Density-matrix conditions for a C₉H₉ radical with one square in the Hubbard model

The molecule is C₉H₉, with the SMILES [CH2]C1=CC(C(=C)C=C)=C1. Its nine carbons, numbered in that order, have one π orbital each, and the nine bonds are 1–2–3–4–5–6, 7–8, 2–9, 4–9 and 5–7. The Hamiltonian is H = −t Σ hᵢⱼ + U Σ nᵢ↑nᵢ↓, where hᵢⱼ = Σσ (c†ᵢσ cⱼσ + h.c.) hops along a bond. Here t = 1 and U = 1, so energies are in units of t.

We bound E₀, the lowest energy of this finite lattice model with nine π electrons and any spin, by minimizing ⟨H⟩ under conditions that every two-electron density matrix obeys. The dual solutions are verified in interval arithmetic.

Bounds are rounded outwards (lower ones down, upper ones up, after a tiny safety margin that can shift even round values). Gaps, gains and their percentages come from the printed numbers.

The Hückel levels are ±2.320, ±1.656, ±0.820, ±0.449 and 0, so nine free electrons leave an open shell, with one in the orbital at 0. The best determinant found gives E₀ ≤ −8.3775 and a Lanczos vector of spin 1/2 over 15,876 determinants gives E₀ ≤ −8.5597, a correlation energy of 0.1822.

Averaged over spin rotations and the symmetry (3↔9), the one- and two-electron density matrices have 1218 distinct entries, which fix ⟨H⟩ and are tied by ⟨Σnᵢ⟩ = 9 and ⟨c†c(Σnᵢ − 9)⟩ = 0. Condition D asks for ⟨A†A⟩ ≥ 0 for every combination A of products cc, which gives blocks of 45 singlet and 36 triplet pairs. Alone, it lets all 36 electron pairs take the ground state of two electrons with the one-body terms divided by 8. That energy is at least −0.5239 for a singlet and −0.4971 for a triplet, so E₀ ≥ 36×(−0.5239) = −18.8604. This puts 7.97 electrons in one orbital.

Q does the same for c†c†, and G for c†c less a constant, with 81 charge and 81 spin operators. T1 and T2 ask for ⟨A†A + AA†⟩ ≥ 0 with A made of ccc or of c†cc, in which three-electron terms cancel. Here their terms lie on at most two atoms or on one of the 12 connected triples. Symmetry splits the blocks further.

conditions | largest block | seconds | E₀ ≥ | gap/correlation energy
DQ | 37 | 1.9 | −9.036 | 261%
DG | 65 | 4.1 | −8.6085 | 27%
DQG | 65 | 5.0 | −8.6002 | 22%
DQG + T1 | 73 | 6.5 | −8.5876 | 15%
DQG + T2 terms within a bond | 65 | 5.7 | −8.6002 | 22%
DQG + T2 terms on any two atoms | 179 | 8.4 | −8.5836 | 13%
DQG + T1 + T2 | 227 | 17 | −8.5738 | 7.7%
DQG at Sᶻ = ½, without the spin average | 129 | 62 | −8.5814 | 12%

The optima found violate the missing conditions by these lowest eigenvalues, for A with a unit vector of coefficients over distinct products of spin orbitals.

optimum | Q (singlet, triplet) | G (charge, spin) | T1 (spin ½, 3/2) | T2 (spin ½, 3/2)
D | −3.4, −3.4 | −7.7, −28 | −3.0, −2.6 | −19, −19
DQ | imposed | −0.16, −0.16 | −0.040, −0.018 | −0.21, −0.14
DG | −0.037, −0.0020 | imposed | −0.026, −0.0047 | −0.040, −0.0047
DQG | imposed | imposed | −0.0042, −0.0033 | −0.0065, −0.0055
DQG + T1 | imposed | imposed | imposed | −0.0081, −0.0027

A most violated T2 operator at the DQG optimum has 24%, 70% and 6% of its weight on one, two and three atoms. Of the 0.0264 that T1 and T2 gain together, T1 alone brings 48% and T2 within bonds 0%. Taking one block out of DQG lowers its unrounded bound by 0.097 for G's spin block, 0.017 for G's charge block, 0.007 for D's singlets and 0.007 for Q's singlets, and by under 0.001 for D's triplets or Q's triplets. Some of the uncertified optimal moments compare with the symmetry-averaged trial state's as follows.

moment | DQ | DQG | all five | trial state
⟨n₁↑n₁↓⟩ | 0.125 | 0.187 | 0.189 | 0.190
⟨n₂↑n₂↓⟩ | 0.132 | 0.206 | 0.212 | 0.215
⟨n₃↑n₃↓⟩ | 0.091 | 0.142 | 0.152 | 0.156
⟨n₄↑n₄↓⟩ | 0.142 | 0.202 | 0.212 | 0.217
⟨n₅↑n₅↓⟩ | 0.127 | 0.208 | 0.214 | 0.217
⟨h₁₂⟩ | 1.628 | 1.620 | 1.624 | 1.631
⟨h₂₃⟩ | 0.718 | 0.757 | 0.757 | 0.754
⟨h₃₄⟩ | 1.088 | 1.083 | 1.091 | 1.096
⟨h₄₅⟩ | 0.756 | 0.816 | 0.814 | 0.801
⟨h₅₆⟩ | 1.595 | 1.569 | 1.575 | 1.587
⟨S₁·S₂⟩ | −0.569 | −0.328 | −0.326 | −0.325
⟨S₂·S₃⟩ | −0.133 | −0.077 | −0.072 | −0.070
⟨S₃·S₄⟩ | −0.308 | −0.157 | −0.155 | −0.156
⟨S₄·S₅⟩ | −0.132 | −0.087 | −0.078 | −0.072
natural occupation 4 | 1.964 | 1.939 | 1.940 | 1.949
natural occupation 5 | 1.000 | 1.000 | 1.000 | 1.000
natural occupation 6 | 0.036 | 0.061 | 0.060 | 0.051

As U varies, the first three rungs give these lower bounds.

U | best determinant | trial spin | E₀ ≤ | DQ | DG | DQG | last gap/correlation energy
−4 | −20.844 | 1/2 | −21.859 | −144.001 | −23.251 | −23.184 | 131%
1 | −8.3775 | 1/2 | −8.5597 | −9.036 | −8.6085 | −8.6002 | 22%
2 | −6.423 | 1/2 | −7.006 | −8.133 | −7.169 | −7.143 | 23%
4 | −4.045 | 1/2 | −4.871 | −6.925 | −5.240 | −5.190 | 39%
8 | −2.188 | 1/2 | −2.851 | −5.512 | −3.307 | −3.271 | 63%
16 | −1.117 | 1/2 | −1.508 | −4.051 | −1.865 | −1.853 | 88%